Sum-rule bounds on the Van Vleck susceptibility of cyclic Be₃

Be₃ is an equilateral triangle in the yz plane with a vertex on the z axis. It has Be–Be = 2.20 Å. Ĥ is the Coulomb Hamiltonian of 6 electrons (6 more are frozen) in 6 orbitals: 2a₁′² 2e′⁴ of Hartree–Fock (RHF) in aug-cc-pVDZ, and the 3 virtual combinations spanning their coupled response to a magnetic field along x. Its rounded integrals define a finite-basis problem, not the continuum one. Energies are in Eh, with totals counted from E(RHF) = −43.715 Eh. The Fock levels are 2a₁′ −0.480, 2e′ −0.255, v₁ 0.166 and v₂ 0.500. Percentages are uncertified weights of vectors in excitations i → a of the RHF determinant (only the largest are listed).

ψ is the lowest of 92 ¹A₁ states (in C₂v). An excited state n, at ω above it, has strength s = |⟨n|L_x|ψ⟩|², with the electrons' angular momentum taken about the centre of nuclear charge. Bound ξ_xx = ½Σs/ω in atomic units, from the sums m_k = Σsωᵏ, which are expectation values in ψ, and a sharp floor under ω. Bounds are rounded outwards. Widths are taken from the printed bounds; other table entries, intermediate steps and diagnostics use unrounded values.

L_x takes ψ into 83 excited ¹B₂ states, as 53% 2e′ → v₁ and 44% 2a₁′ → v₂. The lowest (96% 2e′ → v₁) has ω ≥ Δ = 0.204. Both ψ and Δ come from an untimed diagonalization, and are then verified. The sums are m₀ = 1.30952, m₁ = 0.542821, m₂ = 0.298361 and m₃ = 0.192409. Putting every ω at Δ gives Unsöld's ξ_xx ≤ ½m₀/Δ = 0.65476/0.204 ≈ 3.21. The mean is a₁ = m₁/m₀ = 0.41452, so by convexity ξ_xx ≥ 0.65476/0.41452 ≈ 1.57. With the variance b₁² = m₂/m₀ − a₁² ≈ 0.05601, the worst case is a 2×2 matrix with elements a₁, b₁ and a* that has one level at Δ. That needs a* = 0.204 + 0.05601/(0.41452 − 0.204) ≈ 0.4701, so ξ_xx ≤ 0.65476/(0.41452 − 0.05601/0.4701) ≈ 2.22. From m₃ the true element is a₂ ≈ 0.5225, and 0.65476/(0.41452 − 0.05601/0.5225) ≈ 2.130 is a lower bound again. In general the sums through m_2k fix k Lanczos steps, and ξ_xx = ½m₀/(a₁ − b₁²/(a₂ − b₂²/…)). As the derivatives of 1/ω alternate in sign, this is too low when cut off after a_k (Gauss), and too high when closed by the a* that puts a pole at Δ (Radau):
k | a_k | b_k | a* | ξ_xx ≥ | ≤ | width/middle
1 | 0.4145 | 0.2367 | 0.4701 | 1.57 | 2.22 | 34%
2 | 0.5225 | 0.1832 | 0.8438 | 2.130 | 2.194 | 3.0%
3 | 0.9497 | 0.2805 | 0.9473 | 2.1858 | 2.1918 | 0.27%
4 | 1.323 | 0.3801 | 0.5887 | 2.1899 | 2.1910 | 0.050%
5 | 1.305 | 0.4299 | 0.4621 | 2.19037 | 2.19058 | 0.0096%

The 5 steps take 0.5 ms. At k = 2, Gauss puts the rounded strengths 0.800 at 0.226 and 0.509 at 0.711, and Radau 0.706 at 0.204, 0.544 at 0.628 and 0.060 at 0.948. The uncertified spectrum's main lines are 0.707 at 0.205 (96% 2e′ → v₁), 0.299 at 0.602 (47% 2a₁′ 2e′ → v₁²) and 0.108 at 0.653 (68% 2e′³ → v₁³). Radau's pole at Δ gives 79% of its bound, and the real level 79% of ξ_xx. The upper side has 5.0% of the unrounded slack.

For comparison, coupled Hartree–Fock with all electrons and all of aug-cc-pVDZ gives ξ_xx = 4.35 (uncertified).

Changing Be–Be from 2.20 Å, with new orbitals:
Be–Be | Δ | m₀ | a₁ | b₁ | ξ_xx at k = 1 | at k = 5
1.90 Å | 0.143 | 1.989 | 0.4173 | 0.297 | [2.38, 4.38] | [4.2893, 4.2927]
2.60 Å | 0.170 | 1.407 | 0.2415 | 0.158 | [2.91, 3.64] | [3.62777, 3.62784]
3.50 Å | 0.161 | 6.065 | 0.1734 | 0.0482 | [17.48, 18.19] | [18.1196, 18.1200]

So ξ_xx is lower at 2.20 Å than at any other value shown.